Zero-point isotope shift between ¹⁰⁷Ag³²S and ¹⁰⁷Ag³⁴S

The ²Π state of ¹⁰⁷Ag³²S, not rotating and with electron spin ignored, is modelled in cm⁻¹ on the whole line by

H = −1.3425 d²/dx² + V, V = 19060y² + 500y³ + 1400y⁴ − 400y⁵, y = 1 − e⁻ˣ < 1.

Here x = 1.4(r − 2.316) for a bond length r in Å, and the reduced mass 24.6115 u gives the kinetic coefficient K = 1.3425. V was fitted to CCSD(T)/def2-TZVPP energies from 2.08 to 2.67 Å (rms error 0.8 cm⁻¹ about its unrounded minimum) and made to keep a single well outside that range; the rounded numbers define H.

For ¹⁰⁷Ag³⁴S (reduced mass 25.7774 u) V is the same and K = 1.28178. With E(K) the lowest eigenvalue, bound Δ = E(1.3425) − E(1.28178), and the rms spread of r in ¹⁰⁷Ag³²S. All claims are about this model, not about experiment.

Bounds, including derived ones and any figure marked "at least", are rounded outwards (lower ones down, upper ones up). Percentages of Δ come from the printed bounds, and ⟨V⟩ is the printed upper bound less the kinetic energy.

Sturm's theorem gives V ≥ 19032(y + 7×10⁻⁵)² − 0.042, a Morse curve, so at each K used below

E(K) ≥ 1.00007√(19032K) − K/4 − 0.042.

This is 159.478 for ¹⁰⁷Ag³²S and 155.836 for ¹⁰⁷Ag³⁴S. The state exp(−px − be⁻ˣ) has kinetic energy Kp/2. For ¹⁰⁷Ag³²S, p = 118.82 and b = 119.3 give 79.757925 and ⟨V⟩ ≈ 79.951265, so E ≤ 159.709190, with energy variance 0.1106. For ¹⁰⁷Ag³⁴S, p = 121.52 and b = 122 give 77.880953 and ⟨V⟩ ≈ 78.180368, so E ≤ 156.061321, with energy variance 0.09704. From V ≥ 19000y², the next levels are at least 476.1 and 465.2. Temple's inequality subtracts 0.1106/316.39 and 0.09704/309.14, leaving the lower bounds 159.708840 and 156.061006.

Subtracting gives 3.41 ≤ Δ ≤ 3.88 with the Morse bound. But H is linear in K, so E(K) is concave, and the slope Δ/0.06072 lies between those of chords reaching a distance h further out on either side, to fictitious masses. Errors in E are then multiplied by 0.06072/h, while curvature costs more as h grows. With h = 0.2, the Morse formula gives E(1.5425) ≥ 170.922 and E(1.08178) ≥ 143.184, so

(170.922 − 159.70919)/0.2 ≤ Δ/0.06072 ≤ (156.061321 − 143.184)/0.2, or 3.40 ≤ Δ ≤ 3.91.

The table repeats this with three grades of bound on E, each also calculated at the fictitious masses. The last multiplies the trial state by a sextic in y (4 ms per mass), which gives [159.7090708, 159.7090709] and [156.0612066, 156.0612067] for the two real ones.

Δ from | Morse | Temple | Temple, 7 functions
subtraction | [3.41, 3.88] | [3.64751, 3.64819] | [3.6478641, 3.6478643]
h = 0.6 | [3.2, 4.3] | [3.27, 4.28] | [3.27, 4.28]
h = 0.2 | [3.40, 3.91] | [3.48, 3.85] | [3.48, 3.85]
h = 0.05 | [3.28, 4.00] | [3.57, 3.73] | [3.57, 3.73]
h = 0.01 | [2.1, 5.1] | [3.59, 3.70] | [3.599, 3.698]
h = 0.003 | [−1.1, 8.3] | [3.59, 3.70] | [3.603, 3.693]

With the Morse bound, subtraction (13% of Δ) beats the best chords (14%, at h = 0.2). With Temple's, subtraction (0.019% of Δ) beats the best chords (3.0%, at h = 0.01). With 7 functions, subtraction (5.5×10⁻⁶% of Δ) beats the best chords (2.5%, at h = 0.003). The table's best ends give 3.6478641 ≤ Δ ≤ 3.6478643 cm⁻¹. The harmonic rule √19060·(√1.3425 − √1.28178) = 3.65934 is too high by at least 0.011; less the Morse term 0.06072/4 it is 3.64416, too low by at least 0.0037.

The slope dE/dK is ⟨−d²/dx²⟩. Chords to K = 1.3425 ± 0.001, with 11 functions, put it between 59.376 and 59.399, so Heisenberg's inequality gives Var x ≥ 1/(4·59.399). In the other direction, the sum rule Σₙ(Eₙ − E₀)|x₀ₙ|² = 1.3425 gives Var x ≤ 1.3425/(E₁ − E₀). From V ≥ 19000y², E₂ ≥ 790, and Lehmann's method with 10 functions proves E₁ − E₀ ≥ 317.634. Dividing by the scale 1.4 Å⁻¹, the rms spread of r in ¹⁰⁷Ag³²S lies in [4.6339, 4.6438] pm. A grid solution has 4.6391 pm, with 0.40% of the sum rule beyond n = 1 (both uncertified). The harmonic value 4.62706 pm is too low by at least 0.0068 pm.

Gaps and ratios use the printed bounds unless stated. Intermediate decimals and uncertified values are each rounded from full precision.